Bound states of a waveguide dead end with one lead

· · · A B · ·
· · · · C · ·
D · E · F G ·
H I J K L M N
O · P · Q R ·
· · · · · S →

A to S are unit squares. The arrow continues its row or column to infinity. With hard walls, bound the eigenvalues λₙ of −∇² below the continuum.

Bounds are rounded outwards (lower ones down, upper ones up). Gaps and binding energies come from the printed numbers.

The lead is 1 wide, so the continuum's edge is π² = 9.869604. Cutting off the lead and separating these pieces, with Neumann conditions on all sides that aren't entirely wall, can only lower any level that lies below the edge:

piece | size | hard on | levels/π²
AB | 2×1 | left, right, top | (1/2)² + (1/2)² = 1/2; too high: 1 + (1/2)² = 5/4
C | 1×1 | left, right | too high: 1 + 0 = 1
D, E | 1×1 | left, right, top | too high: 1 + (1/2)² = 5/4
FG, QR | 2×1 | left, right | (1/2)² + 0 = 1/4; too high: 1 + 0 = 1
H | 1×1 | left | (1/2)² + 0 = 1/4; too high: (1/2)² + 1 = 5/4
I, K | 1×1 | bottom, top | too high: 0 + 1 = 1
J | 1×1 | no side | 0 + 0 = 0; too high: 0 + 1 = 1
LM | 2×1 | no side | 0 + 0 = 0; (1/2)² + 0 = 1/4; too high: 0 + 1 = 1
N | 1×1 | right, bottom, top | too high: (1/2)² + 1 = 5/4
O, P | 1×1 | left, right, bottom | too high: 1 + (1/2)² = 5/4
S | 1×1 | left, bottom | (1/2)² + (1/2)² = 1/2; too high: (1/2)² + (3/2)² = 5/2

With eight values below 1, at most eight levels lie there. Hard walls around FGLMQR (2×3, with 13/36 and 25/36) prove at least two.

Cut each lead off. A hard wall at the cut raises the levels. A Robin wall with the coefficient κ = √(t − ε), where t is that lead's threshold, can only lower any level that lies below the energy ε. With ε at the edge, finite elements (Lehmann–Goerisch from below, Ritz from above) bracket the count:

lead kept, in widths | Robin levels ≥ | hard levels ≤ | count | time
0 | 2.937, 6.058, 6.535, 8.021, 8.180, 8.332, 9.427, 10.61 | 2.945, 6.184, 6.537, 8.076, 8.205, 9.235, 9.944 | 6 to 7 | 0.6 s
1/2 | 2.941, 6.131, 6.535, 8.065, 8.199, 8.746, 9.461, 10.53 | 2.942, 6.146, 6.537, 8.072, 8.203, 9.073, 9.666, 11.25 | 7 | 0.6 s
3/2 | 2.941, 6.138, 6.535, 8.067, 8.200, 8.882, 9.490, 10.33 | 2.942, 6.139, 6.537, 8.070, 8.202, 8.931, 9.540, 10.71 | 7 | 0.6 s

Putting ε at each level gives the lower bounds below, and trial tails that decay at the rate κ give the upper ones. Binding is the edge minus the upper bound.

n | κ | lower | upper | binding/edge | gap/binding
1 | 2.631 | 2.94147 | 2.94149 | 70.2% | 0.00029%
2 | 1.931 | 6.13864 | 6.13871 | 37.8% | 0.0019%
3 | 1.825 | 6.53615 | 6.53638 | 33.8% | 0.0069%
4 | 1.341 | 8.06838 | 8.06884 | 18.2% | 0.026%
5 | 1.291 | 8.20097 | 8.20157 | 16.9% | 0.036%
6 | 0.9815 | 8.90576 | 8.90597 | 9.76% | 0.022%
7 | 0.5989 | 9.51044 | 9.51078 | 3.64% | 0.095%

So exactly seven levels lie below the edge. The maps give the trial probabilities in percent (uncertified), with the sign of ψ, or ± where both signs matter.

n = 1, with under 1% in the lead:
 ·  ·  · <1 <1  ·  ·
 ·  ·  ·  · <1  ·  ·
<1  · <1  · 10  8  ·
<1 <1 <1  1 31 30  1
<1  · <1  ·  9 10  ·
 ·  ·  ·  ·  · <1  ·

n = 2, with under 1% in the lead:
  ·   ·   ·  <1  <1   ·   ·
  ·   ·   ·   ·  −2   ·   ·
 <1   ·  <1   · −24 −15   ·
 <1  <1  <1  <1  ±8  ±8  <1
 <1   ·  <1   · +15 +25   ·
  ·   ·   ·   ·   ·  +3   ·

n = 3, with under 1% in the lead:
  ·   ·   ·  <1  <1   ·   ·
  ·   ·   ·   ·  <1   ·   ·
 <1   ·  +7   ·  <1  <1   ·
 +2  +9 +66  +8  +1  <1  <1
 <1   ·  +7   ·  <1  <1   ·
  ·   ·   ·   ·   ·  <1   ·

n = 4, with under 1% in the lead:
  ·   ·   ·  <1  <1   ·   ·
  ·   ·   ·   ·  <1   ·   ·
 −3   ·  <1   ·  +2  −5   ·
−20  −6  <1  +6 +23 −20  −4
 −3   ·  <1   ·  +5  −3   ·
  ·   ·   ·   ·   ·  <1   ·

n = 5, with under 1% in the lead:
  ·   ·   ·  <1  <1   ·   ·
  ·   ·   ·   ·  <1   ·   ·
 +6   ·  −1   ·  +1  −2   ·
+43  +9  −4  ±2 +10 −10  −2
 +6   ·  −1   ·  +2  −1   ·
  ·   ·   ·   ·   ·  <1   ·

n = 6, with 12% in the lead:
  ·   ·   ·  +2  +7   ·   ·
  ·   ·   ·   · +10   ·   ·
 <1   ·  <1   · +14  +2   ·
 <1  <1  <1  <1  −4  −7  −1
 <1   ·  <1   ·  ±1 +15   ·
  ·   ·   ·   ·   · +25   ·

n = 7, with 9% in the lead:
  ·   ·   · +13 +44   ·   ·
  ·   ·   ·   · +18   ·   ·
 <1   ·  <1   ·  ±1  −1   ·
 <1  <1  <1  <1  ±1  +2  <1
 <1   ·  <1   ·  <1  ±2   ·
  ·   ·   ·   ·   ·  −9   ·